# Onsager's bound, improved by the squares of the random-phase approximation: 6 electrons in 5 orbitals of the molecule [SiH3][Se]([SiH3])([SiH3])[SiH3] with its Si1–Se–Si5–H15 dihedral at 150°

The molecule H₁₂SeSi₄ (SMILES [SiH3][Se]([SiH3])([SiH3])[SiH3], with its heavy atoms numbered from the left), turned about its Se–Si5 bond so that the dihedral Si1–Se–Si5–H15 is 150° (from 124°). Bond lengths in Å: Se–Si3 2.61; Se–Si4 2.58; Se–Si5 2.31. We keep 6 electrons in 5 delocalized RHF/def2-SVP orbitals, named by their main parts, and freeze the other 96. Filled in the mean field: 1 = σ(Se–Si5) + sp(Se) + σ(Se–Si3), 2 = σ(Se–Si5) − sp(Se), 3 = σ(Se–Si3). Empty: 4 = σ*(Se–Si5) + σ*(Si3–Se–Si4), 5 = σ*(Se–Si5) − σ*(Si3–Se–Si4).

H = Σ h_pq E_pq + ½ Σ (pq|rs) (E_pq E_rs − δ_qr E_ps), where E_pq = a†_p↑ a_q↑ + a†_p↓ a_q↓. It is defined by these rounded integrals, in millihartree, with h_pq = h_qp and (pq|rs) = (qp|rs) = (rs|pq). Any others are zero.
h11 = −2604, h22 = −2147, h33 = −1830, h44 = −1408, h55 = −1448, h12 = 8, h13 = 48, h14 = −102, h15 = −179, h23 = −19, h24 = −108, h25 = −41, h34 = 32, h35 = −45, h45 = −4
(11|11) = 487, (11|22) = 401, (11|33) = 305, (11|44) = 311, (11|55) = 313, (22|22) = 400, (22|33) = 276, (22|44) = 292, (22|55) = 286, (33|33) = 354, (33|44) = 233, (33|55) = 264, (44|44) = 280, (44|55) = 256, (55|55) = 267
(12|12) = 85, (13|13) = 40, (14|14) = 30, (15|15) = 35, (23|23) = 20, (24|24) = 36, (25|25) = 23, (34|34) = 27, (35|35) = 46, (45|45) = 48
(11|12) = 12, (11|13) = −36, (11|14) = 39, (11|15) = 55, (11|23) = 7, (11|24) = 24, (11|25) = 6, (11|34) = −22, (11|35) = 23, (11|45) = 12, (22|12) = −2, (22|13) = −32, (22|14) = 14, (22|15) = 24, (22|23) = 18, (22|24) = 29, (22|25) = 11, (22|34) = −13, (22|35) = 29, (22|45) = 14, (33|12) = −17, (33|13) = 32, (33|14) = 16, (33|15) = 17, (33|23) = −13, (33|24) = 13, (33|25) = 16, (33|34) = 31, (33|35) = −41, (33|45) = −27, (44|12) = 28, (44|13) = −21, (44|14) = 13, (44|15) = 5, (44|23) = −1, (44|24) = −3, (44|25) = −9, (44|34) = −15, (44|35) = 17, (44|45) = 24, (55|12) = 8, (55|13) = −1, (55|14) = 10, (55|15) = 23, (55|24) = 5, (55|25) = 3, (55|34) = −3, (55|35) = 9, (55|45) = 2
(12|14) = 4, (12|15) = −3, (12|23) = −21, (12|24) = −26, (12|25) = −17, (12|34) = −5, (12|35) = −1, (12|45) = 29, (13|14) = −14, (13|15) = 6, (13|23) = −15, (13|24) = −4, (13|25) = −3, (13|34) = 21, (13|35) = −25, (13|45) = −8, (14|15) = 7, (14|23) = 1, (14|24) = 12, (14|25) = 12, (14|34) = −11, (14|35) = 2, (14|45) = −13, (15|23) = −2, (15|24) = 15, (15|25) = 3, (15|34) = −4, (15|35) = 4, (15|45) = −4, (23|24) = 8, (23|25) = 11, (23|34) = −8, (23|35) = 16, (23|45) = −2, (24|25) = 17, (24|34) = −6, (24|35) = 8, (24|45) = −21, (25|35) = 2, (25|45) = −17, (34|35) = −30, (34|45) = 1, (35|45) = 3

Proved bounds are rounded outwards, the gaps between them come from the printed numbers, and a number after “at most” is rounded up. Means, estimates and other approximate numbers below are rounded one at a time, so a list of them can miss its exact total in the last digit, and one that shows as zero may just be small. The bounds and gains that are used to compare choices come from unrounded coefficients, so a proof with rounded ones can differ from them. Choices that are combined are tuned again together, so their gains do not simply add.

The aim is to bound the lowest energy E of 6 electrons from below, by writing H as nonnegative operators plus a one-electron operator. Write E12 for E_pq with p = 1 and q = 2, n1 = E11, T12 = E12 + E21 and |A|² = A†A.

## The repulsion as a sum of squares

Measure the densities from their mean-field values: δn1 = n1 − 2, δn2 = n2 − 2, δn3 = n3 − 2, δn4 = n4 and δn5 = n5. Let X_pq be δn_p for p = q and T_pq for p < q, and W = ½ Σ (pq|rs) X_pq X_rs, summed over p ≤ q and r ≤ s. Then H − W = Σ h_pq E_pq + J − S. Here J is the mean field's Hartree potential less its Hartree energy, and S = ½ Σ (pr|rq) E_pq is the self-interaction:
J = −6410 + 2386 n1 + 2154 n2 + 1870 n3 + 1672 n4 + 1726 n5 − 14 T12 − 72 T13 + 138 T14 + 192 T15 + 24 T23 + 132 T24 + 66 T25 − 8 T34 + 22 T35 − 2 T45
S = 338.5 n1 + 282 n2 + 243.5 n3 + 210.5 n4 + 209.5 n5 + 5 T12 − 16 T13 + 21.5 T14 + 11.5 T15 + 0.5 T23 + 2.5 T24 + 3 T25 + 6.5 T34 − 7 T35 + 10 T45

Completing the square in each X in turn (a Cholesky factorization) writes W as a sum of squares of Hermitian operators, whose weights are all positive: δn1 244, δn2 35, δn3 77, δn4 29, δn5 7.6, T12 32, T13 6.2, T14 6.6, T15 2.0, T23 2.8, T24 4.0, T25 1.7, T34 2.9, T35 1.6, T45 1.1. Dropping W, as Onsager did, leaves
H ≥ −6410 − 556.5 n1 − 275 n2 − 203.5 n3 + 53.5 n4 + 68.5 n5 − 11 T12 − 8 T13 + 14.5 T14 + 1.5 T15 + 4.5 T23 + 21.5 T24 + 22 T25 + 17.5 T34 − 16 T35 − 16 T45
A one-electron operator is least when the lowest eigenvectors of its matrix are filled with two electrons each. Its eigenvalues, rounded down, are −557.6, −277.8, −205, 46.5 and 80.6, so E ≥ −6410 − 2·557.6 − 2·277.8 − 2·205 = −8490.8. Here and below, weights and slacks are shown rounded, but the weights' signs and the bounds on the eigenvalues were checked in exact arithmetic.

## A trial state

H is small enough to diagonalize numerically, so we use the ground state and its energy to choose a short trial state, allowing up to seven configurations and 26 determinants in all. For an upper bound, mix these configurations, where |220↑↓⟩ means a†_1↑ a†_1↓ a†_2↑ a†_2↓ a†_4↑ a†_5↓ acting on the vacuum, and so on:
φ1 = |22200⟩
φ2 = |22002⟩
φ3 = |220↑↓⟩ − |220↓↑⟩
φ4 = |20220⟩
φ5 = |22020⟩
φ6 = |02202⟩
φ7 = |202↑↓⟩ − |202↓↑⟩
The determinant |22200⟩ has the energy −2·2604 − 2·2147 − 2·1830 + 487 + 400 + 354 + 4·401 + 4·305 + 4·276 − 2·85 − 2·40 − 2·20 = −8283. By the Slater–Condon rules, the lower triangle of ⟨φi|H + 8283|φj⟩ is
φ1: 0
φ2: 46, 753
φ3: −60, 52, 1660
φ4: 36, 0, 0, 922
φ5: 27, 48, 96, 20, 846
φ6: 35, 40, 0, 0, 0, 1580
φ7: 34, 0, 40, 26, 0, 0, 1896
Take ψ = 50 φ1 − 3 φ2 + 2 φ3 − 2 φ4 − 2 φ5 − φ6 − φ7. Then ⟨ψ|H + 8283|ψ⟩ = −21807 and ⟨ψ|ψ⟩ = 2528, so E ≤ −8283 − 21807/2528 ≤ −8291.6.

## Where the slack is

Dropping W treats every X as if it could stay at zero. But in |22200⟩ a transition density T_ia, from an orbital i to an emptier orbital a, has ⟨T_ia²⟩ = n_i − n_a, so the loss should be near ½ Σ (n_i − n_a)(ia|ia) = 30 + 35 + 36 + 23 + 27 + 46 = 197. The bounds are in fact about 199.2 apart, of which ⟨W⟩ in ψ is 181.7, and 17.5 is the one-electron operator's mean in ψ above its minimum.

## Squares that nearly vanish on the ground state

The de-excitation E_ia gives zero on the mean-field state, so a square built around it wastes little. With a little T_ia added, w E_ia + c T_ia = (w + c) E_ia + c E_ai has the form of an annihilation operator of the random-phase approximation. For any C = Σ c_pq X_pq and w > 0,
|w E_ia + C|²/w = w E_ai E_ia + ½ (T_ia C + C T_ia) + C²/w + ½ [E_ai − E_ia, C].
The two middle terms come out of W. The commutator is a one-electron operator, by [E_pq, E_rs] = δ_qr E_ps − δ_ps E_rq. The first term has to be paid for by the gap between the two orbitals' levels, which are the coefficients of n_i and n_a in the bound on H above. The operator E_ai E_ia is at most 2, and vanishes if a is empty or i is full, so for any split w = u + v with u, v ≥ 0,
2u (2 − n_i) + 2v n_a − w E_ai E_ia ≥ 0.
Subtracting this from H raises level i by 2u and lowers level a by 2v. For an estimate take C = c T_ia alone. It uses up the term ½ K T_ia² of W, where K = (ia|ia), when c + c²/w = K/2, and its commutator c (n_a − n_i) then gains c for each electron that i has more than a. The levels meet when 2w + 2c reaches their gap Δ, which gives c = KΔ/(2K + 2Δ).

| excitation i → a | K | Δ | c | w | estimated gain |
| --- | --- | --- | --- | --- | --- |
| 1 → 4 | 30 | 610 | 14.3 | 291 | 29 |
| 1 → 5 | 35 | 625 | 16.6 | 296 | 33 |
| 2 → 4 | 36 | 328.5 | 16 | 148 | 32 |
| 2 → 5 | 23 | 343.5 | 11 | 161 | 22 |
| 3 → 4 | 27 | 257 | 12.2 | 116 | 24 |
| 3 → 5 | 46 | 272 | 19.7 | 116 | 39 |

Excitations that share an orbital have to share its distance from the Fermi level, so begin with the best set that share none, leaving out any that gains under a tenth as much as the largest. That is 2 → 4 and 3 → 5, for an estimated gain of 71. Once T_ia² is used up, W can stay positive only if its other terms with T_ia go too. So each further X_pq enters C with about (ia|pq)/(1 + 2c/w), less whatever any other squares already take of that coupling. Since all the levels have to fit around one Fermi level, we take w and its split into u and v from a numerical optimization of every coefficient, and then tune them to suit this rule for C.

For 2 → 4 take u = 78 and v = 0:
312 − 156 n2 − 78 E42E24 ≥ 0
|78 E24 + C24|²/78 ≥ 0, with C24 = 14.9 T24 + 17 δn1 + 20 δn2 + 11 δn3 − 3 δn4 + 3 δn5 − 19 T12 − 2 T13 + 9 T14 + 11 T15 + 5 T23 + 12 T25 − 3 T34 + 2.7 T35 − 15 T45
½ [E42 − E24, C24] = −14.9 n2 + 14.9 n4 − 4.5 T12 − 9.5 T14 + 1.5 T23 + 11.5 T24 + 7.5 T25 + 2.5 T34 + 6 T45

For 3 → 5 take u = 50 and v = 37:
200 − 100 n3 + 74 n5 − 87 E53E35 ≥ 0
|87 E35 + C35|²/87 ≥ 0, with C35 = 18.7 T35 + 15 δn1 + 19 δn2 − 29 δn3 + 12 δn4 + 6 δn5 − 17 T13 + T14 + 2 T15 + 11 T23 + 3 T24 + T25 − 21 T34 + 3 T45
½ [E53 − E35, C35] = −18.7 n3 + 18.7 n5 − T13 − 8.5 T15 − 0.5 T23 + 5.5 T25 − 1.5 T34 − 17.5 T35 − 10.5 T45

Subtract all these nonnegative operators from H. An exact Cholesky factorization confirms that what remains of W is still a sum of squares. Its terms in the T_ia² are roughly
14 T14² + 16 T15² + 0.15 T24² + 9.6 T25² + 8.3 T34² + 0.19 T35²
Dropping it leaves
H ≥ −6922 − 556.5 n1 − 104.1 n2 − 84.8 n3 + 38.6 n4 − 24.2 n5 − 6.5 T12 − 7 T13 + 24 T14 + 10 T15 + 3.5 T23 + 10 T24 + 9 T25 + 16.5 T34 + 1.5 T35 − 11.5 T45
Its eigenvalues, rounded down, are −558, −106.1, −86.7, −24.3 and 43.8, so E ≥ −6922 − 2·558 − 2·106.1 − 2·86.7 = −8423.6.

The lower bound is at most 132.0 below the upper bound. Evaluating each nonnegative part in ψ shows where that slack lies.

| part | slack |
| --- | --- |
| the bound on E42E24 | 0.4 |
| the square for 2 → 4 | 11.3 |
| the bound on E53E35 | 1.6 |
| the square for 3 → 5 | 9.7 |
| what remains of W | 95.5 |
| the one-electron part | 13.4 |
| rounding of the total and of the rows above | 0.1 |

## What to add next

- A square for another excitation takes its exchange integral out of W, but competes for the same gaps.
- The bound on E_ai E_ia is loose when both electrons have moved from i to a. Squares of pair operators can put that slack to use. A plain square leaves a loss of K − 2c = K²/(K + Δ), which is roughly twice the pair's true correlation energy, so they should win back about half of that.
- Any sum q of the δn is an integer, so q(q + 1) ≥ 0 and q(q − 1) ≥ 0. Subtracting a multiple of the first spends some of W to lower those orbitals' levels, and of the second to raise them, which can leave more room for u and v.
- A leftover term in T_ia lets the one-electron part mix i and a without paying any repulsion. Centring the squares on another density adds that density's potential, which can cancel the term.

With every coefficient optimized numerically, the inequalities used so far would give about −8421.3. The table has a selection of candidates. The last column is how much each candidate would add to that, optimized in the same way (computed, not proved).

| candidate | evidence | gain |
| --- | --- | --- |
| a square for 1 → 4 | what remains of W's T14² term is 28 in ψ, and level 4 is now 595 above level 1 | 25.5 |
| a square for 1 → 5 | what remains of W's T15² term is 30 in ψ, and level 5 is now 532 above level 1 | 29.7 |
| a square for 2 → 5 | what remains of W's T25² term is 19 in ψ, and level 5 is now 80 above level 2 | 15.1 |
| a square for 3 → 4 | what remains of W's T34² term is 15 in ψ, and level 4 is now 123 above level 3 | 19.9 |
| pair squares for 2 → 4 | ½ K²/(K + Δ) ≈ 1.8 | 3.2 |
| pair squares for 3 → 5 | ½ K²/(K + Δ) ≈ 3.3 | 3.2 |
| a downward shift of level 3 | now at −85 | 0.1 |
| an upward shift of level 5 | now at −24 | 0.1 |
| new centres | T34 has the coefficient 17, and level 4 is now 123 above level 3 | 5.9 |

Go through the best candidates in order of gain, keeping each that still adds enough to those already kept, up to three now and two more in a second and last round. What counts as enough is set afresh in each round, from its best gain and the distance to the upper bound. Take a square for 1 → 5, a square for 1 → 4 and a square for 3 → 4, for a bound of about −8348.7.

After that the others would add: a square for 2 → 5, 13.0; pair squares for 2 → 4, 3.1; pair squares for 3 → 5, 3.6; a downward shift of level 3, 0.4; an upward shift of level 5, 0.2; new centres, 7.8.

Take a square for 2 → 5 and new centres as well, for a bound of about −8326.8.

## The improved proof

Start again from Onsager's form of H, with new weights and with operators D in place of the C. The weights are found as before, and the D follow the same rule as the C. With that rule and the rounding, the proof can fall short of the optimized bound.

For 2 → 4 take u = 70 and v = 0:
280 − 140 n2 − 70 E42E24 ≥ 0
|70 E24 + D24|²/70 ≥ 0, with D24 = 13.9 T24 + 10.9 δn1 + 17.1 δn2 + 7.9 δn3 − 2.9 δn4 + 1.2 δn5 − 17.5 T12 − 1.3 T13 + 3.2 T14 + 4 T15 + 4.3 T23 + 7.2 T25 − 1.9 T34 + 2.4 T35 − 13 T45
½ [E42 − E24, D24] = −13.9 n2 + 13.9 n4 − 1.6 T12 − 8.75 T14 + 0.95 T23 + 10 T24 + 6.5 T25 + 2.15 T34 + 3.6 T45

For 3 → 5 take u = 55 and v = 24:
220 − 110 n3 + 48 n5 − 79 E53E35 ≥ 0
|79 E35 + D35|²/79 ≥ 0, with D35 = 17.6 T35 + 12.3 δn1 + 18.1 δn2 − 25.1 δn3 + 10.1 δn4 + 5.8 δn5 − 0.6 T12 − 14.8 T13 + 0.3 T14 + T15 + 10 T23 + 2.7 T24 + 0.7 T25 − 13.3 T34 + 3 T45
½ [E53 − E35, D35] = −17.6 n3 + 17.6 n5 − 0.5 T13 − 7.4 T15 − 0.35 T23 + 5 T25 − 1.5 T34 − 15.45 T35 − 6.65 T45

For 1 → 5 take u = 124 and v = 0:
496 − 248 n1 − 124 E51E15 ≥ 0
|124 E15 + D15|²/124 ≥ 0, with D15 = 15.2 T15 + 41.6 δn1 + 16.8 δn2 + 13.3 δn3 + 3.6 δn4 + 18 δn5 − 0.9 T12 + 5.9 T13 + 2.7 T14 − 2.4 T23 + 7.2 T24 + 1.1 T25 − 1.8 T34 + 1.6 T35 − 1.6 T45
½ [E51 − E15, D15] = −15.2 n1 + 15.2 n5 − 0.55 T12 − 0.8 T13 + 0.8 T14 + 11.8 T15 − 0.45 T25 + 2.95 T35 + 1.35 T45

For 1 → 4 take u = 117 and v = 0:
468 − 234 n1 − 117 E41E14 ≥ 0
|117 E14 + D14|²/117 ≥ 0, with D14 = 13 T14 + 28.7 δn1 + 8.8 δn2 + 12.8 δn3 + 10.7 δn4 + 7.3 δn5 + 5.2 T12 − 10.5 T13 + 2.6 T15 − 0.4 T23 + 5.4 T24 + 6.5 T25 − 6.1 T34 + 0.4 T35 − 8.7 T45
½ [E41 − E14, D14] = −13 n1 + 13 n4 − 2.7 T12 + 3.05 T13 + 9 T14 + 4.35 T15 + 2.6 T24 − 5.25 T34 + 1.3 T45

For 3 → 4 take u = 23 and v = 22:
92 − 46 n3 + 44 n4 − 45 E43E34 ≥ 0
|45 E34 + D34|²/45 ≥ 0, with D34 = 8.9 T34 − 9.3 δn1 − 3.3 δn2 + 17.5 δn3 − 7.4 δn4 + 0.2 δn5 − 3.9 T12 + 10.8 T13 − 2.3 T14 − 0.7 T15 − 3.3 T23 − 1.2 T24 + 0.5 T25 − 7.6 T35 + 0.4 T45
½ [E43 − E34, D34] = −8.9 n3 + 8.9 n4 + 1.15 T13 + 5.4 T14 + 0.6 T23 − 1.65 T24 + 12.45 T34 − 0.2 T35 − 3.8 T45

For 2 → 5 take u = 43 and v = 0:
172 − 86 n2 − 43 E52E25 ≥ 0
|43 E25 + D25|²/43 ≥ 0, with D25 = 8.6 T25 − 0.1 δn1 + 4.2 δn2 + 9.1 δn3 − 6.9 δn4 + 1.1 δn5 − 9.9 T12 − 1.2 T13 + 2.4 T14 + 0.4 T15 + 7.2 T23 + 4.4 T24 + 0.5 T34 + 0.4 T35 − 9.5 T45
½ [E52 − E25, D25] = −8.6 n2 + 8.6 n5 − 0.2 T12 − 4.95 T15 − 0.2 T23 + 4.75 T24 + 1.55 T25 + 3.6 T35 + 2.2 T45

To recentre, replace each X by X − x in the D and in what remains of W, and each E_ia in its square by E_ia − x_ia/2. These squares stay nonnegative, and the commutators don't change. The x are tuned numerically along with the weights, and x_ia tends to have the opposite sign to the leftover coefficient of T_ia:
−0.02 for δn1, −0.04 for δn2, −0.04 for δn3, 0.04 for δn4, 0.04 for δn5, 0.02 for T12, 0.04 for T13, −0.06 for T14, 0.04 for T15, −0.04 for T23, −0.02 for T24, −0.08 for T25, −0.18 for T34, 0.02 for T35, 0.08 for T45
The old squares minus the new ones is linear in the X, and joins the one-electron part. It is Σ (pq|rs) x_pq (X_rs − ½ x_rs) + ½ Σ w x_ia (T_ia − ½ x_ia). That comes to
81.1919 − 10.22 n1 − 11.28 n2 − 20.34 n3 − 0.86 n4 − 6.36 n5 + 9.22 T12 − 1.48 T13 − 6.83 T14 + 2.04 T15 − 1.78 T23 − 6.42 T24 − 8.16 T25 − 8.75 T34 + 6.47 T35 + 7.78 T45

Subtract all these nonnegative operators from H. An exact Cholesky factorization confirms that what remains of W is still a sum of squares. Its terms in the T_ia² are roughly
0.098 T14² + 0.12 T15² + 0.098 T24² + 0.057 T25² + 0.20 T34² + 0.087 T35²
Dropping it leaves
H ≥ −8056.8081 − 56.52 n1 − 37.78 n2 − 41.34 n3 − 27.16 n4 − 27.26 n5 + 3.27 T12 − 12.38 T13 + 1.22 T14 − 0.26 T15 + 1.72 T23 − 0.62 T24 + 1.24 T25 + 0.9 T34 − 0.43 T35 − 6.22 T45
Its eigenvalues, rounded down, are −64.1, −37.5, −34.5, −33.4 and −20.9, so E ≥ −8056.8081 − 2·64.1 − 2·37.5 − 2·34.5 = −8329.0081.

The lower bound is at most 37.5 below the upper bound. Evaluating each nonnegative part in ψ shows where that slack lies.

| part | slack |
| --- | --- |
| the bound on E42E24 | 0.4 |
| the square for 2 → 4 | 5.3 |
| the bound on E53E35 | 1.6 |
| the square for 3 → 5 | 6.0 |
| the bound on E51E15 | 0.1 |
| the square for 1 → 5 | 3.5 |
| the bound on E41E14 | 0.2 |
| the square for 1 → 4 | 5.0 |
| the bound on E43E34 | 0.9 |
| the square for 3 → 4 | 4.3 |
| the bound on E52E25 | 0.4 |
| the square for 2 → 5 | 4.7 |
| what remains of W | 3.7 |
| the one-electron part | 1.3 |
| rounding of the total and of the rows above | 0.1 |

## Result

So, rounding outwards, −8329.1 ≤ E ≤ −8291.6 is proved for this Hamiltonian. The window is 37.5 millihartree wide, against the 8.6 by which the upper bound lies below the mean-field determinant. Diagonalizing in floating point gives E ≈ −8294.5, which isn't part of the proof.